Frustration among eleven commuting Pauli strings on five qubits

Each site has a spin ½ with Pauli matrices X, Y, Z, and a string is a product of these. Using the relations among its commuting terms, find the lowest eigenvalue E₀ of
  (a) H = −3X₁Y₂ − 3X₁X₃ − 3X₁X₄ − X₁X₅ − 2Y₂X₃ − 2Y₂X₄ + Y₂X₅ − 3X₃X₄ + X₃X₅ − 3X₄X₅ − 3X₁Y₂X₄X₅
  (b) H = −Z₁X₂ − Z₁X₃ − Z₁X₄ + Z₁Z₅ + X₂X₃ + X₂X₄ − X₂Z₅ + X₃X₄ + X₃Z₅ − X₄Z₅ − X₁Z₂Y₃Y₄X₅
  (c) H = Z₁Z₂ + 2Z₁Z₃ − 2Z₁X₄ + Z₁Y₅ − Z₂Z₃ − 2Z₂X₄ + Z₂Y₅ + 2Z₃X₄ − 2Z₃Y₅ − X₄Y₅ + Z₁Z₃X₄Y₅
  (d) H = Z₁Z₂ − Z₁X₃ − Z₁Z₄ − Z₁X₅ − Z₂X₃ − Z₂Z₄ − Z₂X₅ − X₃Z₄ − X₃X₅ + Z₄X₅ − Z₁X₃Z₄X₅

(a) Give each string the sign that H favours: g₁ = X₁Y₂, g₂ = X₁X₃, g₃ = X₁X₄, g₄ = X₁X₅, g₅ = Y₂X₃, g₆ = Y₂X₄, g₇ = −Y₂X₅, g₈ = X₃X₄, g₉ = −X₃X₅, g₁₀ = X₄X₅, g₁₁ = X₁Y₂X₄X₅. With the projectors uₖ = (1 − gₖ)/2,
  H = −25 + 6u₁ + 6u₂ + 6u₃ + 2u₄ + 4u₅ + 4u₆ + 2u₇ + 6u₈ + 2u₉ + 6u₁₀ + 6u₁₁.

Where a product is −1, at least one factor is −1. Among the frustrated products are
  g₂g₄g₉ = (X₃X₅)(−X₃X₅) = −1, so u₂ + u₄ + u₉ ≥ 1
  g₃g₇g₁₁ = (−X₁Y₂X₄X₅)(X₁Y₂X₄X₅) = −1, so u₃ + u₇ + u₁₁ ≥ 1
With weights 2 and 2 they add up to 2u₂ + 2u₃ + 2u₄ + 2u₇ + 2u₉ + 2u₁₁ ≥ 4. No coefficient exceeds H's, so E₀ ≥ −25 + 4 = −21.

The strings g₁, g₂, g₃ and g₄ are independent, so some state has g₁ = g₂ = g₃ = g₄ = 1. In it
  g₅ = g₁g₂ = 1
  g₆ = g₁g₃ = 1
  g₇ = −g₁g₄ = −1
  g₈ = g₂g₃ = 1
  g₉ = −g₂g₄ = −1
  g₁₀ = g₃g₄ = 1
  g₁₁ = g₁g₃g₄ = 1
It pays for g₇ and g₉, and has energy −25 + 2 + 2 = −21. The bounds meet, so E₀ = −21.

(b) Let g₁ = Z₁X₂, g₂ = Z₁X₃, g₃ = Z₁X₄, g₄ = −Z₁Z₅, g₅ = −X₂X₃, g₆ = −X₂X₄, g₇ = X₂Z₅, g₈ = −X₃X₄, g₉ = −X₃Z₅, g₁₀ = X₄Z₅, g₁₁ = X₁Z₂Y₃Y₄X₅. Then
  H = −11 + 2u₁ + 2u₂ + 2u₃ + 2u₄ + 2u₅ + 2u₆ + 2u₇ + 2u₈ + 2u₉ + 2u₁₀ + 2u₁₁.

Among the frustrated products are
  g₁g₂g₅ = (X₂X₃)(−X₂X₃) = −1, so u₁ + u₂ + u₅ ≥ 1
  g₁g₄g₇ = (−X₂Z₅)(X₂Z₅) = −1, so u₁ + u₄ + u₇ ≥ 1
  g₂g₃g₈ = (X₃X₄)(−X₃X₄) = −1, so u₂ + u₃ + u₈ ≥ 1
  g₃g₄g₁₀ = (−X₄Z₅)(X₄Z₅) = −1, so u₃ + u₄ + u₁₀ ≥ 1
  g₅g₆g₈ = (X₃X₄)(−X₃X₄) = −1, so u₅ + u₆ + u₈ ≥ 1
  g₆g₇g₁₀ = (−X₄Z₅)(X₄Z₅) = −1, so u₆ + u₇ + u₁₀ ≥ 1
With weights 1, 1, 1, 1, 1 and 1 they add up to 2u₁ + 2u₂ + 2u₃ + 2u₄ + 2u₅ + 2u₆ + 2u₇ + 2u₈ + 2u₁₀ ≥ 6, so E₀ ≥ −11 + 6 = −5.

The strings g₁, g₂, g₃, g₄ and g₁₁ are independent, so some state has g₁ = g₂ = g₄ = g₁₁ = 1, g₃ = −1. In it
  g₅ = −g₁g₂ = −1
  g₆ = −g₁g₃ = 1
  g₇ = −g₁g₄ = −1
  g₈ = −g₂g₃ = 1
  g₉ = g₂g₄ = 1
  g₁₀ = −g₃g₄ = 1
It pays for g₃, g₅ and g₇, and has energy −11 + 2 + 2 + 2 = −5. The bounds meet, so E₀ = −5.

(c) Let g₁ = −Z₁Z₂, g₂ = −Z₁Z₃, g₃ = Z₁X₄, g₄ = −Z₁Y₅, g₅ = Z₂Z₃, g₆ = Z₂X₄, g₇ = −Z₂Y₅, g₈ = −Z₃X₄, g₉ = Z₃Y₅, g₁₀ = X₄Y₅, g₁₁ = −Z₁Z₃X₄Y₅. Then
  H = −16 + 2u₁ + 4u₂ + 4u₃ + 2u₄ + 2u₅ + 4u₆ + 2u₇ + 4u₈ + 4u₉ + 2u₁₀ + 2u₁₁.

Among the frustrated products are
  g₁g₃g₆ = (−Z₂X₄)(Z₂X₄) = −1, so u₁ + u₃ + u₆ ≥ 1
  g₁g₄g₇ = (Z₂Y₅)(−Z₂Y₅) = −1, so u₁ + u₄ + u₇ ≥ 1
  g₃g₄g₁₀ = (−X₄Y₅)(X₄Y₅) = −1, so u₃ + u₄ + u₁₀ ≥ 1
  g₃g₉g₁₁ = (Z₁Z₃X₄Y₅)(−Z₁Z₃X₄Y₅) = −1, so u₃ + u₉ + u₁₁ ≥ 1
  g₅g₆g₈ = (Z₃X₄)(−Z₃X₄) = −1, so u₅ + u₆ + u₈ ≥ 1
  g₆g₇g₁₀ = (−X₄Y₅)(X₄Y₅) = −1, so u₆ + u₇ + u₁₀ ≥ 1
With weights 1, 1, 1, 2, 2 and 1 they add up to 2u₁ + 4u₃ + 2u₄ + 2u₅ + 4u₆ + 2u₇ + 2u₈ + 2u₉ + 2u₁₀ + 2u₁₁ ≥ 8, so E₀ ≥ −16 + 8 = −8.

The strings g₁, g₂, g₃ and g₄ are independent, so some state has g₁ = −1, g₂ = g₃ = g₄ = 1. In it
  g₅ = g₁g₂ = −1
  g₆ = −g₁g₃ = 1
  g₇ = −g₁g₄ = 1
  g₈ = g₂g₃ = 1
  g₉ = g₂g₄ = 1
  g₁₀ = −g₃g₄ = −1
  g₁₁ = −g₂g₃g₄ = −1
It pays for g₁, g₅, g₁₀ and g₁₁, and has energy −16 + 2 + 2 + 2 + 2 = −8. The bounds meet, so E₀ = −8.

(d) Let g₁ = −Z₁Z₂, g₂ = Z₁X₃, g₃ = Z₁Z₄, g₄ = Z₁X₅, g₅ = Z₂X₃, g₆ = Z₂Z₄, g₇ = Z₂X₅, g₈ = X₃Z₄, g₉ = X₃X₅, g₁₀ = −Z₄X₅, g₁₁ = Z₁X₃Z₄X₅. Then
  H = −11 + 2u₁ + 2u₂ + 2u₃ + 2u₄ + 2u₅ + 2u₆ + 2u₇ + 2u₈ + 2u₉ + 2u₁₀ + 2u₁₁.

Among the frustrated products are
  g₁g₂g₅ = (−Z₂X₃)(Z₂X₃) = −1, so u₁ + u₂ + u₅ ≥ 1
  g₈g₉g₁₀ = (Z₄X₅)(−Z₄X₅) = −1, so u₈ + u₉ + u₁₀ ≥ 1
With weights 2 and 2 they add up to 2u₁ + 2u₂ + 2u₅ + 2u₈ + 2u₉ + 2u₁₀ ≥ 4, so E₀ ≥ −11 + 4 = −7.

The strings g₁, g₂, g₃ and g₄ are independent, so some state has g₁ = −1, g₂ = g₃ = g₄ = 1. In it
  g₅ = −g₁g₂ = 1
  g₆ = −g₁g₃ = 1
  g₇ = −g₁g₄ = 1
  g₈ = g₂g₃ = 1
  g₉ = g₂g₄ = 1
  g₁₀ = −g₃g₄ = −1
  g₁₁ = g₂g₃g₄ = 1
It pays for g₁ and g₁₀, and has energy −11 + 2 + 2 = −7. The bounds meet, so E₀ = −7.